The best order of 6 unequal ions in a linear harmonic trap

6 classical particles move on the x axis: 1 of kind A (charge q = 1, trap energy x²), 2 of kind B (charge q = 1, trap energy 1.5x²) and 3 of kind C (charge q = 1, trap energy 2x²). A pair at distance r adds qq′/r. Find the order in the ground state, and enclose its energy E₀.

Bounds, including the cost of other orders, are rounded outwards (lower ones down, upper ones up), and the closest rival's energy down and its slack up. Percentages come from the printed bounds.

Clusters first. Write each trap energy as kx²/2. The k total 20, so Lagrange's identity bounds the trap energy below by Σ_pairs kk′r²/40, and each pair can be minimized alone.
pair | number | energy | best r | minimum
AB | 2 | (3/20)r² + 1/r | 1.494 | 1.0041
AC | 3 | (1/5)r² + 1/r | 1.357 | 1.1052
BB | 1 | (9/40)r² + 1/r | 1.305 | 1.1495
BC | 6 | (3/10)r² + 1/r | 1.186 | 1.2651
CC | 3 | (2/5)r² + 1/r | 1.077 | 1.3925
So E₀ ≥ 18.24. The sum of a triple's three such pair energies has the minimum (certified as below) ABB 3.448 (×1), ACB 3.589 (×6), ACC 3.881 (×3), BCB 3.985 (×3), BCC 4.310 (×6), CCC 4.661 (×1). Each pair lies in 4 triples, and dividing the total by 4 gives E₀ ≥ 19.77. The 15 clusters of 4, divided by 6, give 20.98. The 6 clusters of 5, divided by 4, give 22.00.

In a fixed order each pair energy is convex in x′ − x, so it lies above its tangent at trial positions, a constant force qq′/r². The particles then decouple. With G the net force on one from the others, minimizing kx²/2 − Gx gives E ≥ E_trial − Σ (kx − G)²/(2k) for that whole order. Take ABCCCB at −1.61, −0.9, −0.34, 0.16, 0.68, 1.31. For each later particle, a row gives the distance, the pair energy and the force on that particle.
A₁ | 0.71, 1.40845, 1.9837 | 1.27, 0.7874, 0.62 | 1.77, 0.56497, 0.3192 | 2.29, 0.43668, 0.1907 | 2.92, 0.34247, 0.1173
B₂ | 0.56, 1.78571, 3.1888 | 1.06, 0.9434, 0.89 | 1.58, 0.63291, 0.4006 | 2.21, 0.45249, 0.2047
C₃ | 0.5, 2, 4 | 1.02, 0.98039, 0.9612 | 1.65, 0.60606, 0.3673
C₄ | 0.52, 1.92308, 3.6982 | 1.15, 0.86957, 0.7561
C₅ | 0.63, 1.5873, 2.5195
particle | G | kx | slack
A₁ | −3.2309 | −3.22 | 2.97×10⁻⁵
B₂ | −2.7004 | −2.7 | 2.67×10⁻⁸
C₃ | −1.5197 | −1.36 | 0.00319
C₄ | 0.7549 | 0.64 | 0.00165
C₅ | 2.7312 | 2.72 | 1.57×10⁻⁵
B₆ | 3.9649 | 3.93 | 0.000203
The rows' pair energies sum to 3.53997 + 3.81451 + 3.58645 + 2.79265 + 1.5873, and the trap adds 7.58845. The minimum for ABCCCB is therefore in [22.9042, 22.9094].

trial for ABCCCB | lower | upper | gap/E₀
equal spacing 0.6 from −1.6, matched to the equilibrium | 21.6 | 23.2 | 7.0%
equilibrium rounded to 0.1 | 22.74 | 22.94 | 0.87%
equilibrium rounded to 0.01 | 22.9042 | 22.9094 | 0.023%
equilibrium rounded to 0.001 | 22.908703 | 22.908752 | 0.00021%
Measured from the final upper bound, the cluster bounds leave 20%, 14%, 8.4% and 4.0%.

The closest rival, ACCCBB, taken at −1.54, −0.8, −0.27, 0.23, 0.77, 1.38, has the unbalanced forces 0.01, −0.093, −0.032, 0.156, −0.05, −0.001, so it can't go below its energy less its slack, 23.009 − 0.005 = 23.004. Certifying all 30 orders (up to reflection) at their equilibria, in interval arithmetic, took 0.04 s. The table has the lowest 14 and the highest two.
rank | order | spacings | E, at least
1 | ABCCCB | 0.71, 0.56, 0.51, 0.52, 0.63 | 22.908746
2 | ACCCBB | 0.74, 0.53, 0.50, 0.54, 0.61 | 23.009
3 | ACBCCB | 0.73, 0.52, 0.50, 0.52, 0.63 | 23.234
4 | ACCBCB | 0.73, 0.53, 0.50, 0.51, 0.63 | 23.261
5 | ABCCBC | 0.71, 0.56, 0.50, 0.52, 0.55 | 23.480
6 | ABBCCC | 0.70, 0.54, 0.51, 0.51, 0.57 | 23.604
7 | ABCBCC | 0.71, 0.55, 0.50, 0.50, 0.57 | 23.677
8 | BACCCB | 0.58, 0.56, 0.50, 0.52, 0.63 | 23.687
9 | ACBCBC | 0.73, 0.52, 0.50, 0.52, 0.55 | 23.812
10 | ACCBBC | 0.73, 0.53, 0.50, 0.51, 0.55 | 23.847
11 | ACBBCC | 0.73, 0.52, 0.50, 0.50, 0.56 | 24.01
12 | BACCBC | 0.58, 0.56, 0.50, 0.52, 0.55 | 24.26
13 | BCACCB | 0.62, 0.50, 0.50, 0.51, 0.63 | 24.28
14 | BBCCAC | 0.61, 0.53, 0.50, 0.53, 0.53 | 24.36
29 | CBABCC | 0.53, 0.49, 0.49, 0.49, 0.56 | 25.70
30 | CBBACC | 0.54, 0.50, 0.49, 0.48, 0.55 | 25.72
The first equilibrium's energy is at most 22.908747. So 22.908746 ≤ E₀ ≤ 22.908747, and the ground state is ABCCCB. Any inequivalent order costs at least 0.10 more, about 0.44% of E₀.